O(4) quantum rotors on the triangular lattice

Each site of the infinite triangular lattice has a unit vector n with 4 components, whose squared angular momentum L² has levels l(l + 2). A site has 6 neighbours.
H = ½ Σ L_i² − ½ Σ_⟨ij⟩ n_i·n_j.
Bound the ground-state energy per site, e.

Bounds are rounded outwards (lower ones down, upper ones up). Gaps come from the printed bounds.

Write the coupling as −(3/2)n·γn, where the matrix γ has 1/6 on bonds. Then −1 ≤ γ ≤ 1, and dropping L² gives e ≥ −3/2. Next give each bond the share |γ_ij| of its ends' kinetic energy. Its ground state is rotation invariant, and there it is |γ_ij| times the pendulum L² − 3 cos θ, with cos θ = n_i·n_j, which is tridiagonal on the zonal harmonics C_l, since cos θ C_l = ((l + 2)C_(l+1) + l C_(l−1))/(2l + 2). Its off-diagonal entries are negative, so putting any positive numbers in place of the C_l bounds it by the least ratio of a row's value to its C_l. Successive ratios C_l/C_(l−1) = 0.221, 0.118, 0.0816, 1, 1, … give at least −0.663. The shares add up to ½ per site, so e ≥ −0.332.

Completing a square gives L_i² ≥ div F_i − F_i² for any tangent field F_i. For a matrix B = b(γ), let F_i be the part of (Bn)_i tangent to the sphere, and s = n_i·(Bn)_i. Then L_i² ≥ 3(B_ii − s) + s² − (Bn)_i², and s² − 3s ≥ −9/4. What is left of H is a quadratic form in unit vectors, which its extreme eigenvalue bounds, so
e ≥ (3/2) tr b − 9/8 − ½ max(b² + 3γ),
with the trace taken per site and the maximum over −1 ≤ γ ≤ 1. Closed walks give tr γ² = 6/6² = 1/6, tr γ³ = 12/6³ = 1/18, tr γ⁴ = 90/6⁴, tr γ⁵ = 360/6⁵ and tr γ⁶ = 2040/6⁶, while tr γ = 0.
b = 1.854 − 0.809γ has tr b = 1.854 and b² + 3γ = 3.437316 + 0.000228γ + 0.654481γ² ≤ 4.0921, so e ≥ −0.391.
b = 1.835 − 0.874γ − 0.34γ² has tr b ≈ 1.77833 and b² + 3γ = 3.367225 − 0.20758γ − 0.483924γ² + 0.59432γ³ + 0.1156γ⁴ ≤ 3.3858, so e ≥ −0.151.
b = 1.817 − 0.837γ − 0.287γ² − 0.143γ³ has tr b ≈ 1.76122 and b² + 3γ = 3.301489 − 0.041658γ − 0.342389γ² − 0.039224γ³ + 0.321751γ⁴ + 0.082082γ⁵ + 0.020449γ⁶ ≤ 3.3028, so e ≥ −0.135.
The spherical model's b = √(3.0655 − 3γ) has tr b ≥ 1.6985 by Gauss quadrature, so e ≥ −0.110.

From above, independent rotors with |ψ|² = exp(κ cos θ) have ⟨cos θ⟩ = m(κ) = I₂(κ)/I₁(κ) and energy (3/8)κm − (3/2)m². No κ that was tried goes below 0. Let h = 3γn. The Jastrow state |ψ|² = exp(½β Σ n·h) has, by parts, the energy ((3/8)β − ½)⟨n·h⟩. Take β = 0.59. Given the neighbours, n·h has the mean |h|m(β|h|). As m(x)/x falls, |h| ≤ 3, and ⟨h²⟩ ≥ 3/2 by Griffiths' inequality, ⟨n·h⟩ ≥ ½m(1.77) ≥ 0.1970, and e ≤ −0.054. Let |ψ|² be the distribution of the directions of Gaussian vectors, each component with covariance R = (3 + 0.83 − 3γ)^(−1/2). Their correlation ρ ≥ 0.0959 across bonds gives ⟨n_i·n_j⟩ = (9π/32)ρ ₂F₁(½, ½; 3; ρ²) ≥ 0.0847. The kinetic energy is ⅛ of the Fisher information under rotations, which forgetting the lengths can't raise. So it is at most (3/2)(R_ii (R⁻¹)_ii − 1) ≤ 0.0695, and e ≤ 0.0695 − 3/2 × 0.0847 ≤ −0.057.

The table collects the lower bounds, by the degree of b. Gaps to −0.057 are relative to the best trial state's |e|, 0.057.
method | e ≥ | gap | seconds
single bonds | −0.332 | 482% | –
degree 1 | −0.391 | 586% | 0.004
degree 2 | −0.151 | 165% | 0.01
degree 3 | −0.135 | 137% | 0.007
degree 5 | −0.116 | 104% | 0.01
degree 8 | −0.111 | 95% | 0.04
square root | −0.110 | 93% | 0.07
So −0.110 ≤ e ≤ −0.057. Second-order perturbation theory gives −(3 × 1/4)/12 ≈ −0.063, which isn't excluded. Spin waves give −3/2 + 3/2 × 1.676 ≈ 1.01, above a trial state.

With the coupling scaled, and the better lower bound's gap relative to the size of the upper bound:
factor | e ≥ (bonds) | e ≥ (square root) | e ≤ | state | gap
1/8 | −0.00585 | −0.00135 | −0.00097 | Jastrow | 39%
1/4 | −0.02325 | −0.00553 | −0.00386 | Jastrow | 43%
1/2 | −0.0908 | −0.0236 | −0.0150 | Jastrow | 57%
2 | −1.072 | −0.570 | −0.334 | product | 71%
4 | −3.00 | −2.10 | −1.77 | product | 19%
16 | −17.33 | −15.07 | −14.55 | product | 3.6%